Raising a lower bound one operator at a time: 7 electrons in 5 orbitals of CH₃O···H···BeH with H1 1.19 Å from O and 1.51 Å from Be

The reacting complex CH₃O···H···BeH, with H1 1.19 Å from O and 1.51 Å from Be, in a straight line. Its heavy atoms lie in the xy plane. We keep 7 electrons in 5 delocalized ROHF/6-31G orbitals of the doublet, named by their main parts, and freeze the other 16. Filled in the mean field: 1 = sp(O) + σ(O–H1–Be), 2 = sp(O) − σ(O–H1–Be), 3 = pz(O). Half filled: 4 = p(O) + sp(Be). Empty: 5 = σ*(O–H1–Be).

Let a_p and b_p remove an up and a down electron from orbital p, and E_pq = a_p†a_q + b_p†b_q. Then H = Σ h_pq E_pq + ½ Σ (pq|rs) (E_pq E_rs − δ_qr E_ps) is defined by these rounded integrals, with h_pq = h_qp and (pq|rs) = (qp|rs) = (rs|pq). Any others are set to zero. That can drop small repulsion integrals, apart from their mean field, which we add to h. With that and the rounding, this H is only a model of the active space. Energies are in millihartree.
h11 = −4480, h22 = −3588, h33 = −3970, h44 = −2720, h55 = −2347, h12 = −231, h14 = 382, h15 = −244, h24 = −679, h25 = −4, h45 = 749
(11|11) = 778, (11|22) = 579, (11|33) = 685, (11|44) = 446, (11|55) = 498, (22|22) = 552, (22|33) = 548, (22|44) = 428, (22|55) = 490, (33|33) = 760, (33|44) = 417, (33|55) = 423, (44|44) = 414, (44|55) = 433, (55|55) = 609
(12|12) = 116, (13|13) = 109, (14|14) = 57, (15|15) = 61, (23|23) = 32, (24|24) = 120, (25|25) = 95, (34|34) = 16, (35|35) = 12, (45|45) = 86
(11|12) = 63, (11|14) = −98, (11|15) = 72, (11|24) = 140, (11|25) = 11, (11|45) = −159, (22|12) = 37, (22|14) = −23, (22|15) = −3, (22|24) = 91, (22|25) = 26, (22|45) = −111, (33|12) = 83, (33|14) = −79, (33|15) = 72, (33|24) = 164, (33|25) = −32, (33|45) = −155, (44|12) = −19, (44|14) = −28, (44|15) = 15, (44|24) = 15, (44|25) = 8, (44|45) = −44, (55|12) = −82, (55|14) = −35, (55|15) = −43, (55|24) = −14, (55|25) = 119, (55|45) = −78
(12|14) = 23, (12|15) = 27, (12|24) = 68, (12|25) = −62, (12|45) = −16, (13|23) = 32, (13|34) = −16, (13|35) = 24, (14|15) = −38, (14|24) = −31, (14|25) = 2, (14|45) = 38, (15|24) = 36, (15|25) = −51, (15|45) = −17, (23|34) = 12, (23|35) = −2, (24|25) = −50, (24|45) = −75, (25|45) = −8, (34|35) = −12

E₀ is the lowest energy of this finite-basis H for N↑ = 4 up and N↓ = 3 down electrons. Write u_p = a_p†a_p and d_p = b_p†b_p for the occupations. ⟨H⟩ is linear in the moments, the expectation values of normal-ordered products, which make up the reduced density matrices (RDMs). As H is real, we can take the state to be real, so that a product and its adjoint have the same moment. Minimizing ⟨H⟩ over all values of the moments that meet a chosen set of necessary conditions is a semidefinite program, and gives a lower bound (the variational 2-RDM method, or bootstrap).

The N-representability conditions that we impose are:
- Sum rules: ⟨(N↑ − 4)X⟩ = ⟨(N↓ − 3)X⟩ = 0, where X is 1, a_p†a_q or b_p†b_q.
- Box bounds: a product of occupations has a moment between 0 and 1, and any other moment is within ±0.5.
- ⟨A†A⟩ ≥ 0 for each single operator A that is a product of one or two creators or annihilators.
- The square O†O has ⟨O†O⟩ ≥ 0 for every real combination O of the operators in a chosen basis, so that their moment matrix ⟨A†B⟩ is positive semidefinite. It has a block for each way of changing N↑ and N↓: a†a (with b†b and 1), a†b, b†a, aa, ba, bb, a†a†, a†b†, b†b†, a, b, a† and b†. Complete blocks give the P (pair), Q (hole pair) and G (particle–hole) conditions.

This H is small enough to diagonalize, so we do that first. To make a trial state, we take the main kets of the exact lowest state, and optimize and round their amplitudes. This trial state, which we don't normalize, gives an upper bound. In its kets, pq creates the singlet pair a_p†b_q† + a_q†b_p†, pp creates a_p†b_p†, and a lone p creates a_p†.
ψ = 200|11 22 33 4⟩ − 12|11 33 55 4⟩ − 9|11 33 45 2⟩ + 7|11 24 33 5⟩ − 7|11 33 44 5⟩ + 7|22 33 45 1⟩ − 6|12 33 55 4⟩ + 5|11 33 44 2⟩ − 5|22 33 55 4⟩ + 4|11 22 33 5⟩ + 4|15 33 44 2⟩ + 3|15 22 33 4⟩ − 3|22 33 44 5⟩ − 2|11 33 55 2⟩ − |12 33 44 5⟩
Its energy is U ≈ −15607.772, and its correlation energy, counted from its first ket, is 25. The orbitals hold 1.99, 1.98, 2.00, 1.00 and 0.03 electrons. By the gap we mean U minus the lower bound, and by a gain or loss a rise or fall of the lower bound. We also solve with complete blocks beforehand, and use that bound and E₀ to judge our progress and decide when to stop.

We start with the operators that come nearest to annihilating ψ, those whose ⟨A†A⟩ in ψ is under 0.2 times its average over all states with this number and spin:
Block a†a: all but the constant, u1, u2, u3, u4, a5†a1, a5†a2, a5†a3, a5†a4, d1, d2, d3, b4†b1, b4†b2, b4†b3, b5†b1, b5†b2 and b5†b3
Block a†b: all but a5†b1, a5†b2 and a5†b3
Block b†a: all but b4†a1, b4†a2, b4†a3, b4†a4, b5†a1, b5†a2, b5†a3 and b5†a4
Block aa: a5a1, a5a2, a5a3, a5a4
Block ba: b4a1, b5a1, b4a2, b5a2, b4a3, b5a3, b4a4, b5a4, b1a5, b2a5, b3a5, b4a5, b5a5
Block bb: all but b2b1, b3b1 and b3b2
Block a†b†: all but a5†b4† and a5†b5†
Block b†b†: all but b4†b5†
Block a: a5
Block b: b4, b5
Block a†: all but a5†
Block b†: b1†, b2†, b3†
The bound is then −16277.

At each step we look for single operators or small groups that would rule out the current minimizer, and shortlist them, mainly by cheap estimates that use ψ. We try each candidate by solving again, and keep the one that raises the bound most per operator. Those that we show or work through are picked afterwards: the winner, and a sample that favours large gains and violations. Choices are made before rounding, and ties or very near ties are broken arbitrarily. Gains, losses and computed bounds follow from the rounded gaps, so a very small gain or loss shows as zero. Moments, matrix entries, weights and other diagnostics are each rounded from unrounded values, so they can disagree in the last digits, or show as zero when small. Numbers are computed in floating point unless they are called proved. Proved bounds are rounded outwards, and the windows between them come from the printed numbers, as do percentages. By the minimizer we mean the optimal moments, taken near their analytic centre if they aren't unique.

The dual solution is a certificate: it writes ⟨H⟩ as the bound plus nonnegative terms, such as weighted squares. A term's slack is its value in ψ, so the slacks add up to the gap and show where the bound, or ψ, falls short. In a tight certificate, an operator's square can therefore have a large weight only if the operator nearly annihilates ψ. A certificate's split into squares isn't unique, so squares that we quote in different places can come from different splits.

Step 1. The gap is 669. We try 31 candidates, and show 10.
Slack in each block or other part of the certificate, leaving out any that rounds to zero: box bounds 646, single operators 7, a†a 7, a†b 2, b†a 1, ba 1, a†b† 4, b†b† 1.
Terms with most slack, taking at most one from each block: 190(0.5 + ⟨a2†b2†b5a5⟩) has 84; 150(0.5 − ⟨a4†b2†b4a5⟩) has 63; 122(0.5 + ⟨a1†b1†b5a5⟩) has 58.
(a) The minimizer has ⟨a1†b1†b5a5⟩ = −0.5 (−0.02 in ψ; coefficient 122 in ⟨H⟩, counting every term with this moment) and ⟨a1†b2†b5a5⟩ = 0.5 (0.03 in ψ; coefficient −102 in ⟨H⟩). For A = a1†b1†, B = a1†b2† and C = a5†b5†,
⟨A†A⟩ = 1 − ⟨u1⟩ − ⟨d1⟩ + ⟨u1d1⟩ = 0
⟨A†B⟩ = −⟨b1†b2⟩ + ⟨u1b1†b2⟩ = 0, ⟨B†B⟩ = 1 − ⟨u1⟩ − ⟨d2⟩ + ⟨u1d2⟩ = 0
⟨A†C⟩ = ⟨a1†b1†b5a5⟩ = −0.5, ⟨B†C⟩ = ⟨a1†b2†b5a5⟩ = 0.5, ⟨C†C⟩ = 1 − ⟨u5⟩ − ⟨d5⟩ + ⟨u5d5⟩ = 1
So O = A − B + 0.7C has ⟨O†O⟩ = −0.91, against 0.41 in ψ.
Adding a5†b5† would constrain ⟨a2†b2†b5a5⟩, ⟨a1†b1†b5a5⟩, ⟨a1†b2†b5a5⟩, ⟨a2†b1†b5a5⟩ and 7 more, whose box-bound terms have slack 84 + 58 + 48 + 48 + 49 = 287. It gains 390.
(b) The minimizer has ⟨a1†b1†b4a5⟩ = 0.5 (0.01 in ψ; coefficient −76 in ⟨H⟩) and ⟨a1†b2†b4a5⟩ = −0.5 (−0.02 in ψ; coefficient 72 in ⟨H⟩). For A = a1†b1†, B = a1†b2† and C = a5†b4†,
⟨A†A⟩ = 1 − ⟨u1⟩ − ⟨d1⟩ + ⟨u1d1⟩ = 0
⟨A†B⟩ = −⟨b1†b2⟩ + ⟨u1b1†b2⟩ = 0, ⟨B†B⟩ = 1 − ⟨u1⟩ − ⟨d2⟩ + ⟨u1d2⟩ = 0
⟨A†C⟩ = ⟨a1†b1†b4a5⟩ = 0.5, ⟨B†C⟩ = ⟨a1†b2†b4a5⟩ = −0.5, ⟨C†C⟩ = 1 − ⟨u5⟩ − ⟨d4⟩ + ⟨u5d4⟩ = 1
So O = A − B − 0.7C has ⟨O†O⟩ = −0.91, against 0.43 in ψ.
Adding a5†b4† would constrain ⟨a4†b2†b4a5⟩, ⟨a2†b2†b4a5⟩, ⟨a1†b1†b4a5⟩, ⟨a4†b1†b4a5⟩ and 5 more, whose box-bound terms have slack 63 + 47 + 37 + 35 + 55 = 237. It gains 296.
Gains from other candidates: a5†a1 → 230; b4†b2 → 217; a5†b1 → 275; a5†b2 → 387; b5†a2 → 221; b2a2 → 207; b2a4 → 110; b4†b5† → 87.
We keep a5†b5†, which puts a pair into σ*(O–H1–Be).

Step 2. The gap is 278.6. We try 29 candidates, and show 8.
Slack by part: box bounds 263, a†a 5, a†b 1, a†b† 10.
Terms with most slack: 150(0.5 − ⟨a4†b2†b4a5⟩) has 63; 100(0.5 − ⟨a2†b2†b4a5⟩) has 47.
(a) The minimizer has ⟨b1†b2†b5b4⟩ = 0.5 (0.02 in ψ; coefficient −68 in ⟨H⟩), ⟨a4†b2†b4a5⟩ = 0.5 (0.08 in ψ; coefficient −150 in ⟨H⟩), ⟨u5⟩ = 0.01, ⟨d2⟩ = 0.98, ⟨d5⟩ = 0.00, ⟨u4u5⟩ = 0.01, ⟨d1d5⟩ = 0.00, ⟨d2d4⟩ = 0.00 and ⟨a4†b5†b1a5⟩ = 0. For O = a4†a5 − b1†b5 − 0.7 b4†b2,
⟨O†O⟩ = [⟨u5⟩ − ⟨u4u5⟩] + [⟨d5⟩ − ⟨d1d5⟩] + 0.49[⟨d2⟩ − ⟨d2d4⟩] − 2⟨a4†b5†b1a5⟩ − 1.4⟨a4†b2†b4a5⟩ − 1.4⟨b1†b2†b5b4⟩ = 0.00 + 0.00 + 0.48 + 0.00 − 0.70 − 0.70 = −0.92, against 0.36 in ψ.
Adding b4†b2 would constrain ⟨a4†b2†b4a5⟩, ⟨a2†b2†b4a5⟩, ⟨a1†b2†b4a5⟩ and ⟨b1†b2†b5b4⟩, whose box-bound terms have slack 63 + 47 + 34 + 33 = 177. It gains 177.8.
(b) The minimizer has ⟨a3†b3†b4a5⟩ = 0.5 (0.00 in ψ; coefficient −24 in ⟨H⟩) and ⟨a4†b2†b4a5⟩ = 0.5 (0.08 in ψ; coefficient −150 in ⟨H⟩). For A = a3†b3†, B = a4†b2† and C = a5†b4†,
⟨A†A⟩ = 1 − ⟨u3⟩ − ⟨d3⟩ + ⟨u3d3⟩ = 0.00
⟨A†B⟩ = ⟨a3†b3†b2a4⟩ = 0.00, ⟨B†B⟩ = 1 − ⟨u4⟩ − ⟨d2⟩ + ⟨u4d2⟩ = 0.00
⟨A†C⟩ = ⟨a3†b3†b4a5⟩ = 0.5, ⟨B†C⟩ = ⟨a4†b2†b4a5⟩ = 0.5, ⟨C†C⟩ = 1 − ⟨u5⟩ − ⟨d4⟩ + ⟨u5d4⟩ = 0.98
So O = A + B − 0.7C has ⟨O†O⟩ = −0.92, against 0.38 in ψ.
Adding a5†b4† would constrain ⟨a4†b2†b4a5⟩, ⟨a2†b2†b4a5⟩, ⟨a1†b1†b4a5⟩, ⟨a4†b1†b4a5⟩ and 3 more, whose box-bound terms have slack 63 + 47 + 37 + 35 + 48 = 230. It gains 239.3.
Gains from other candidates: a5†a4 → 70.0; b5†b2 → 34.6; a5†b2 → 151.5; a5†b3 → 11.8; b4†a4 → 93.8; b1a1 → 31.3.
We keep a5†b4†, which puts a pair into p(O) + sp(Be) and σ*(O–H1–Be). To see why a4†b2† and a5†b4† go together, note that a4†b2†|11 33 45 2⟩ = −a5†b4†|11 22 33 4⟩ and a4†b2†|11 24 33 5⟩ = a5†b4†|11 22 33 4⟩. In ψ, |11 33 45 2⟩, |11 24 33 5⟩ and |11 22 33 4⟩ have amplitudes −9, 7 and 200, so they cancel in a4†b2† − 0.08 a5†b4†. Its square averages to 0.00011 in ψ, against 0.0064 for a4†b2† alone. The new certificate has a5†b4† in the square of a4†b2† + 0.67 a2†b2† + 0.51 a1†b1† − 0.16 a5†b4† + …, with weight 480, and its cross terms with a5†b4† supply all of the coefficient −150 of ⟨a4†b2†b4a5⟩ in ⟨H⟩.

In tables, O combines the new operators, and perhaps some already in the basis, so that its square has a negative average at the minimizer.

Step 3. The gap is 39.3. We try 29 candidates, and show 8.
Slack by part: box bounds 32.7, a†a 2.7, a†b 0.6, a†b† 3.0, b†b† 0.3.
The off-diagonal moments that lower the minimizer's energy most, relative to ψ, are ⟨b1†b2†b5b4⟩ = 0.5 (0.02 in ψ; coefficient −68 in ⟨H⟩), ⟨a4†a5⟩ = 0.000 (0.018 in ψ; coefficient 1498 in ⟨H⟩), ⟨b2†b4⟩ = −0.013 (−0.024 in ψ; coefficient −1358 in ⟨H⟩) and ⟨u3b2†b5⟩ = 0.11 (0.05 in ψ; coefficient −64 in ⟨H⟩).
The minimizer has ⟨u1b2†b5⟩ = 0.111 (0.05 in ψ; coefficient 22 in ⟨H⟩), ⟨u1d5⟩ = 0.001 (0.007 in ψ) and ⟨u1d2⟩ = 0.97. For O = b5a1 − 0.1 b2a1,
⟨O†O⟩ = ⟨u1d5⟩ + 0.01⟨u1d2⟩ − 0.2⟨u1b2†b5⟩ = 0.0010 + 0.0097 − 0.0222 = −0.0115, against 0.0078 in ψ.
Adding b2a1 gains 1.7.
Other candidates:
add | O | ⟨O†O⟩ | in ψ | gain
b4†b1 | b2†b5 − 0.4 b4†b1 | −0.25 | 0.15 | 31.5
b4†b2 | b1†b5 + 0.4 b4†b2 | −0.25 | 0.14 | 36.0
b5†b2 | b1†b4 − 0.4 b5†b2 | −0.24 | 0.14 | 35.1
a5†b2 | a5†b5 + 0.7 a2†b5 − 0.2 a5†b2 | −0.028 | 0.015 | 4.3
b2b1 | b5b4 − 0.4 b2b1 | −0.25 | 0.14 | 33.5
b3b2 | b5b3 + 0.1 b3b2 | −0.012 | 0.0093 | 1.5
b4†b5† | b1†b2† − 0.4 b4†b5† | −0.25 | 0.14 | 34.5
We keep b4†b2, which moves an electron from sp(O) − σ(O–H1–Be) to p(O) + sp(Be). Note that a4†a5|11 33 45 2⟩ = −b4†b2|11 22 33 4⟩ and a4†a5|11 24 33 5⟩ = b4†b2|11 22 33 4⟩. In ψ, |11 33 45 2⟩, |11 24 33 5⟩ and |11 22 33 4⟩ have amplitudes −9, 7 and 200, so they cancel in a4†a5 − 0.08 b4†b2. Its square averages to 0.0017 in ψ, against 0.0080 for a4†a5 alone.

If a square averages to −v at the minimizer, forcing it up to zero should raise the bound by about kv²/2, where k is its stiffness. A new operator often gains more than that, since it allows other squares too. One extra solve gives the stiffness of every square: 1/k = gᵀ(∇²Φ)⁻¹g, where g is the gradient of that average with respect to the independent moments, and Φ = −μ Σ log det is the interior-point solver's barrier, summed over the blocks and scalar inequalities, at the central path's point with μ = gap/200. These estimates can be a poor guide, so we leave them out at steps where box bounds account for much of the gap, and out of a step's table, or its set of worked examples, if that has an estimate far above the gap.

Step 4. The gap is 3.30. We try 29 candidates, and show 11.
Slack by part: a†a 1.63, a†b 0.45, a†b† 0.98, b†b† 0.24.
Terms with most slack: the square of b4†b5 − 0.85 b1†b5 + 0.69 a4†a5 − 0.59 a1†a4 + … with weight 166 has 1.1; the square of a2†b2† + 0.7 a1†b1† − 0.65 a4†b1† + 0.56 a3†b3† + … with weight 394 has 0.7; the square of a1†b1 − 0.96 a5†b5 + 0.88 a2†b5 + 0.73 a4†b2 + … with weight 110 has 0.33.
(a) The minimizer has ⟨d5⟩ = 0.003 (0.009 in ψ) and ⟨a2†b2†b5a5⟩ = −0.079 (−0.059 in ψ; coefficient 190 in ⟨H⟩). For A = a2†b5 and B = a5†b2,
⟨A†A⟩ = ⟨d5⟩ − ⟨u2d5⟩ = 0.0009
⟨A†B⟩ = −⟨a2†b2†b5a5⟩ = 0.079, ⟨B†B⟩ = ⟨d2⟩ − ⟨u5d2⟩ = 0.98
So O = A − 0.1B has ⟨O†O⟩ = −0.0051, against 0.0025 in ψ.
Adding a5†b2 would give the enlarged matrix the lowest eigenvalue −0.0090, whose eigenvector's square has stiffness 22000, which suggests a gain of 0.89. It gains 1.63.
(b) The minimizer has ⟨d5⟩ = 0.003 (0.009 in ψ) and ⟨a2†b2†b5a5⟩ = −0.079 (−0.059 in ψ; coefficient 190 in ⟨H⟩). For A = b2†b5 and B = a5†a2,
⟨A†A⟩ = ⟨d5⟩ − ⟨d2d5⟩ = 0.0011
⟨A†B⟩ = ⟨a2†b2†b5a5⟩ = −0.079, ⟨B†B⟩ = ⟨u2⟩ − ⟨u2u5⟩ = 0.98
So O = A + 0.1B has ⟨O†O⟩ = −0.0049, against 0.0050 in ψ.
Adding a5†a2 would give eigenvalue −0.0060 and stiffness 35000, so we expect 0.63. It gains 0.97.
(c) The minimizer has ⟨d5⟩ = 0.003 (0.009 in ψ). For A = b2†b5, B = b1†b5, C = b4†b1 and D = b4†b2,
⟨A†A⟩ = ⟨d5⟩ − ⟨d2d5⟩ = 0.00113
⟨A†B⟩ = −⟨d5b1†b2⟩ = −0.00106, ⟨B†B⟩ = ⟨d5⟩ − ⟨d1d5⟩ = 0.0025
⟨A†C⟩ = ⟨b1†b2†b5b4⟩ = 0.0338, ⟨B†C⟩ = 0, ⟨C†C⟩ = ⟨d1⟩ − ⟨d1d4⟩ = 0.98
⟨A†D⟩ = 0, ⟨B†D⟩ = −⟨b1†b2†b5b4⟩ = −0.034, ⟨C†D⟩ = ⟨b1†b2⟩ − ⟨d4b1†b2⟩ = 0.00, ⟨D†D⟩ = ⟨d2⟩ − ⟨d2d4⟩ = 0.98
So O = A + 0.5B − 0.03C + 0.02D has ⟨O†O⟩ = −0.00074, against 0.0038 in ψ.
Adding b4†b1 would give eigenvalue −0.0022 and stiffness 150000, so we expect 0.36. It gains 0.70.
Gains from other candidates: u2, a5†a1 and a5†a2 → 2.45; u4 → 0.25; a5†a1, a5†a2 and d2 → 2.44; d1 → 0.27; d3 → 0.28; b5†b2 → 0.60; b2a2 → 0.84; b4†b5† → 0.17.
We keep a5†b2, which moves an electron from sp(O) − σ(O–H1–Be) to σ*(O–H1–Be) and flips its spin. Note that a2†b5|11 33 55 4⟩ = −a5†b2|11 22 33 4⟩. These kets have amplitudes −12 and 200 in ψ, so they cancel in a2†b5 − 0.06 a5†b2. Its square averages to 0.00088 in ψ, against 0.0044 for a2†b5 alone.

Step 5. The gap is 1.671. We try 28 candidates, and show 8.
add | lowest eigenvector of the enlarged matrix | eigenvalue −v | eigenvector's square in ψ | k | kv²/2 | gain
a5†a1 | 0.6 b1†b5 − 0.4 b1†b4 − 0.3 b4†b5 + 0.019 a5†a1 + … | −0.00022 | 0.00078 | 990000 | 0.024 | 0.060
a5†a2, d3 | 0.8 b2†b5 − 0.4 b1†b5 + 0.3 a4†a5 + 0.3 b4†b5 + … | −0.0023 | 0.00092 | 95000 | 0.25 | 0.545
d3 | 0.5 b4†b5 + 0.4 a4†a5 − 0.4 b1†b5 − 0.03 d3 + … | −0.00044 | 0.00091 | 600000 | 0.058 | 0.102
b4†b1 | 0.5 a4†a5 − 0.5 b1†b5 + 0.4 b4†b5 + 0.05 b4†b1 + … | −0.0020 | 0.00055 | 200000 | 0.40 | 0.643
b5†b1 | 0.5 a1†a5 − 0.4 b1†b2 − 0.4 a4†a5 + 0.03 b5†b1 + … | −0.00041 | 0.00092 | 700000 | 0.059 | 0.122
b5†b2 | 0.8 b1†b4 − 0.4 a2†a5 + 0.3 b2†b4 − 0.06 b5†b2 + … | −0.00092 | 0.00068 | 180000 | 0.076 | 0.121
a5†b1 | 0.5 a2†b5 − 0.5 a1†b5 + 0.4 a5†b5 + 0.07 a5†b1 + … | −0.0032 | 0.00019 | 92000 | 0.47 | 0.681
b4†b5† | 0.9 b1†b2† + 0.3 b2†b4† + 0.1 b1†b4† − 0.05 b4†b5† + … | −0.0010 | 0.00044 | 170000 | 0.085 | 0.141
We keep a5†b1, which moves an electron from sp(O) + σ(O–H1–Be) to σ*(O–H1–Be) and flips its spin.

Step 6. The gap is 0.990. We try 25 candidates, and show 6.
add | eigenvector | −v | in ψ | k | kv²/2 | gain
a5†a1 | 0.7 b1†b4 − 0.5 b1†b5 − 0.3 b1†b2 − 0.013 a5†a1 + … | −0.00010 | 0.00040 | 1700000 | 0.009 | 0.016
b4†b1 | 0.6 a4†a5 − 0.6 b1†b5 − 0.4 b2†b5 + 0.04 b4†b1 + … | −0.0013 | 0.00029 | 430000 | 0.36 | 0.412
b5†b2 | 0.8 b1†b4 − 0.4 a2†a5 + 0.3 a2†a4 − 0.05 b5†b2 + … | −0.00087 | 0.00049 | 260000 | 0.10 | 0.135
b2b1 | 0.9 b5b4 − 0.3 b4b2 − 0.3 b5b2 − 0.03 b2b1 + … | −0.00046 | 0.00019 | 440000 | 0.047 | 0.056
a2†a5†, a4†a5† | 0.7 a2†a5† − 0.7 a4†a5† | −0.00061 | 0 | 290000 | 0.054 | 0.092
b4†b5† | 0.9 b1†b2† + 0.3 b2†b4† + 0.2 b1†b4† − 0.04 b4†b5† + … | −0.00079 | 0.00025 | 250000 | 0.078 | 0.134
We keep b4†b1, which moves an electron from sp(O) + σ(O–H1–Be) to p(O) + sp(Be).

With 6 operators added, the bound is −15608.350 and the gap is 0.578. We stop here, because little is left to gain in this way.

To judge what completing one block would gain, we can add up kv²/2 over the negative eigenvectors that it would have at the last minimizer:
block | lowest eigenvalue | Σ kv²/2 | gain
a†a | −0.00095 | 0.27 | 0.266
a†b | −0.000084 | 0.013 | 0.022
b†a | 0 | 0 | 0.000
aa | 0.0045 | 0 | 0.000
ba | −0.000050 | 0.004 | 0.010
bb | −0.000084 | 0.004 | 0.006
a†a† | −0.00064 | 0.074 | 0.151
b†b† | −0.00011 | 0.009 | 0.017
Completing every block, which gives all of P, Q and G, would leave a gap of 0.300. Adding the T1 and T2 conditions as well, ⟨O†O + OO†⟩ ≥ 0 for every cubic O, would leave 0.299.

To see which of the first 5 choices still matter, we take each out of the final basis in turn:
operators | gain when added | loss if removed now
a5†b5† | 390 | 14.16
a5†b4† | 239.3 | 13.62
b4†b2 | 36.0 | 3.91
a5†b2 | 1.63 | 1.353
a5†b1 | 0.681 | 0.450

The sum-of-squares certificate for the conditions that we chose, rounded to rational numbers and verified in exact arithmetic, proves E₀ ≥ −15608.351. These are some of its main squares:
weight | operator | slack
815 | a2†b5 + 0.17 a1†b4 − 0.14 a5†b5 + 0.09 a1†b1 + … | 0.01
725 | a1†b2† + 0.25 a2†b1† − 0.22 a1†b1† + 0.21 a1†b4† + … | 0.002
658 | a1†b1† + 0.42 a2†b2† − 0.13 a2†b5† + 0.11 a2†b1† + … | 0.002
528 | a5†b5 − 0.51 a2†b2 − 0.29 a4†b1 − 0.25 a1†b2 + … | 0.003
437 | a2†b2† + 0.32 a4†b4† − 0.31 a5†b1† − 0.28 a2†b1† + … | 0.01
291 | b1†b5 − 0.73 a4†a5 + 0.4 b2†b5 + 0.39 a1†a2 + … | 0.08
Since a2†b5 puts an electron into the nearly full sp(O) − σ(O–H1–Be), it nearly annihilates ψ, and its square averages to only 0.0044 there.

With the trial state, we have proved −15608.351 ≤ E₀ ≤ −15607.771, a window of 0.580, or 2.3% of ψ's correlation energy. Our earlier diagonalization gave E₀ ≈ −15608.071, so the lower bound is off by 0.280 and the upper by 0.300.